When does a Dirac level dive? Critical couplings of the softened Coulomb field 50 ln(1 + 1/(50r))

In the continuum in three dimensions (ħ = c = 1, unit mass), the radial Dirac equations are G′ + κG/r = (1 + E − V)F and F′ − κF/r = (1 − E + V)G. Here V = −ζf, with f = 50 ln(1 + 1/(50r)). For κ = −1, 1 and −2, bound the ζ at which the lowest level reaches the lower continuum, E = −1. Errors are relative to that ζ.

Bounds are rounded outwards (lower ones down, upper ones up). Errors come from the printed numbers.

At E = −1, eliminating F leaves the form ∫[(G′ + κG/r)²/(ζf) + (2 − ζf)G²] dr, which is positive until the level dives. Completing the square with any y(r) gives ζ ≥ inf L, where L = (2 + y′ − 2κy/r)/((1 + y²)f). Setting the form to zero for a trial G, with averages in G², gives ζ ≤ (1 + √(1 + PK))/P, with P = ⟨f⟩ and K = ⟨(G′/G + κ/r)²/f⟩. From a simple start, and with coefficients from convex optimization, each step adds the term that does best and can be rounded and proved in interval arithmetic, with near ties going to the shorter formula. A few of the others, picked by rank, are compared with it, using unrounded and uncertified optima. The tables give L at a few radii, the lower bound's error, and the time to round and prove it. Errors are measured from the middle of a validated node count's interval.

Take κ = −1.
1. With y = 0.9, L = (2 + 1.8/r)/(1.81f) ≥ 1.21, tightest at r ≈ 0.092.
2. Adding ln(1 + 100r) removes 91% of the error. That gain would be 92% as large with r/(0.2 + r) and 50% with r/(0.0004 + r²). With y = 0.12 + 0.312 ln(1 + 100r), y′ + 2y/r = 0.24/r + 0.624(ln(1 + 100r)/r + 50/(1 + 100r)) and L ≥ 1.385, tightest at r ≈ 0.15.
3. Adding √r removes 74% of the error. That gain would be 97% as large with 1/(0.05 + r) and 34% with r e^(−50r). With y = 0.15 + 0.21 ln(1 + 100r) + 0.736√r, y′ + 2y/r = 0.3/r + 0.42 ln(1 + 100r)/r + 21/(1 + 100r) + 1.84/√r and L ≥ 1.3986, tightest at r ≈ 0.035 and 0.25.
4. Adding 1/(0.02 + r) removes 83% of the error. That gain would be 98% as large with ln(1 + 20r) and 48% with r/√(0.0025 + r²). With y = 0.27 + 0.132 ln(1 + 100r) + 1.0377√r − 0.00369/(0.02 + r), y′ + 2y/r = 0.54/r + 0.264(ln(1 + 100r)/r + 50/(1 + 100r)) + 2.59425/√r − 0.369(1 + 25r)/(r(1 + 50r)²) and L ≥ 1.40252, tightest at r ≈ 0.018, 0.11 and 0.46.
A node count gives 1.403310 < ζ < 1.403311.
step | L(0.009) | L(0.037) | L(0.11) | L(0.3) | L(0.9) | error | time
1 | 1.91 | 1.30 | 1.21 | 1.37 | 2.01 | 14% | 20 ms
2 | 1.389 | 1.399 | 1.387 | 1.402 | 1.566 | 1.3% | 0.1 s
3 | 1.4536 | 1.3987 | 1.4006 | 1.3989 | 1.4237 | 0.34% | 0.2 s
4 | 1.40969 | 1.40320 | 1.40254 | 1.40262 | 1.40364 | 0.056% | 0.5 s
G = r e^(−9.7r) has P ≈ 8.44139 and K = ⟨9.7²/f⟩ ≈ 15.4645, so ζ ≤ 1.478 (5.3%). G = r^(3/2) e^(−10r^(1/3)) has P ≈ 6.91960 and K = ⟨(0.5/r − 10/(3r^(2/3)))²/f⟩ ≈ 10.8656, so ζ ≤ 1.4060 (0.19%).

Take κ = 1.
1. With y = −0.9, L = (2 + 1.8/r)/(1.81f) ≥ 1.21, tightest at r ≈ 0.092.
2. Adding ln(1 + 100r) removes 82% of the error. That gain would be 96% as large with 1/√r. With y = −1.9 + 0.486 ln(1 + 100r), y′ − 2y/r = 3.8/r + 0.972(50/(1 + 100r) − ln(1 + 100r)/r) and L ≥ 1.479, tightest at r ≈ 0.048 and 0.48.
3. Adding r/√(0.0004 + r²) removes 78% of the error. That gain would be 94% as large with r/(0.000025 + r²). With y = −3.26 + 0.47 ln(1 + 100r) + 1.39r/√(0.0004 + r²), y′ − 2y/r = 6.52/r + 47/(1 + 100r) − 0.94 ln(1 + 100r)/r − 69.5(1 + 5000r²)/(1 + 2500r²)^(3/2) and L ≥ 1.526, tightest at r ≈ 0.014, 0.074 and 0.36.
A node count gives 1.53930 < ζ < 1.53931.
step | L(0.007) | L(0.028) | L(0.079) | L(0.21) | L(0.7) | error | time
1 | 2.12 | 1.36 | 1.21 | 1.28 | 1.79 | 21% | 20 ms
2 | 2.003 | 1.507 | 1.493 | 1.518 | 1.513 | 3.9% | 0.1 s
3 | 1.612 | 1.542 | 1.526 | 1.534 | 1.593 | 0.86% | 0.3 s
G = r² e^(−15r) has P ≈ 6.86283 and K = ⟨(3/r − 15)²/f⟩ ≈ 17.1206, so ζ ≤ 1.74 (13%). G = r² e^(−12r^(1/3)) has P ≈ 5.67554 and K = ⟨(3/r − 4/r^(2/3))²/f⟩ ≈ 10.4013, so ζ ≤ 1.5414 (0.14%).

Take κ = −2.
1. With y = 0.9, L = (2 + 3.6/r)/(1.81f) ≥ 2.29, tightest at r ≈ 0.13.
2. Adding ln(1 + 50r) removes 95% of the error. That gain would be 94% as large with 1/(0.2 + r). With y = 0.26 + 0.317 ln(1 + 50r), y′ + 4y/r = 1.04/r + 1.268 ln(1 + 50r)/r + 15.85/(1 + 50r) and L ≥ 2.4508, tightest at r ≈ 0.25.
3. Adding e^(−10r) removes 67% of the error. That gain would be 90% as large with r e^(−5r). With y = 0.11 + 0.3743 ln(1 + 50r) + 0.134e^(−10r), y′ + 4y/r = 0.44/r + 0.7486(2 ln(1 + 50r)/r + 25/(1 + 50r)) + 0.268(2/r − 5)e^(−10r) and L ≥ 2.4565, tightest at r ≈ 0.065 and 0.38.
A node count gives 2.45934 < ζ < 2.45935.
step | L(0.02) | L(0.064) | L(0.15) | L(0.33) | L(0.8) | error | time
1 | 2.90 | 2.37 | 2.30 | 2.42 | 2.91 | 6.9% | 20 ms
2 | 2.4833 | 2.4558 | 2.4546 | 2.4536 | 2.5292 | 0.35% | 0.1 s
3 | 2.4896 | 2.4566 | 2.4574 | 2.4567 | 2.4812 | 0.12% | 0.2 s
G = r² e^(−14r) has P ≈ 6.43975 and K = ⟨14²/f⟩ ≈ 36.9180, so ζ ≤ 2.555 (3.9%). G = r^(5/2) e^(−15r^(1/3)) has P ≈ 5.97664 and K = ⟨(0.5/r − 5/r^(2/3))²/f⟩ ≈ 31.2647, so ζ ≤ 2.4607 (0.055%).

The local and trial bounds alone prove that κ = −1 dives before κ = 1, and prove that κ = 1 dives before κ = −2. With ζ = Z/137, they put the critical charge for κ = −1 between 192.1 and 192.7.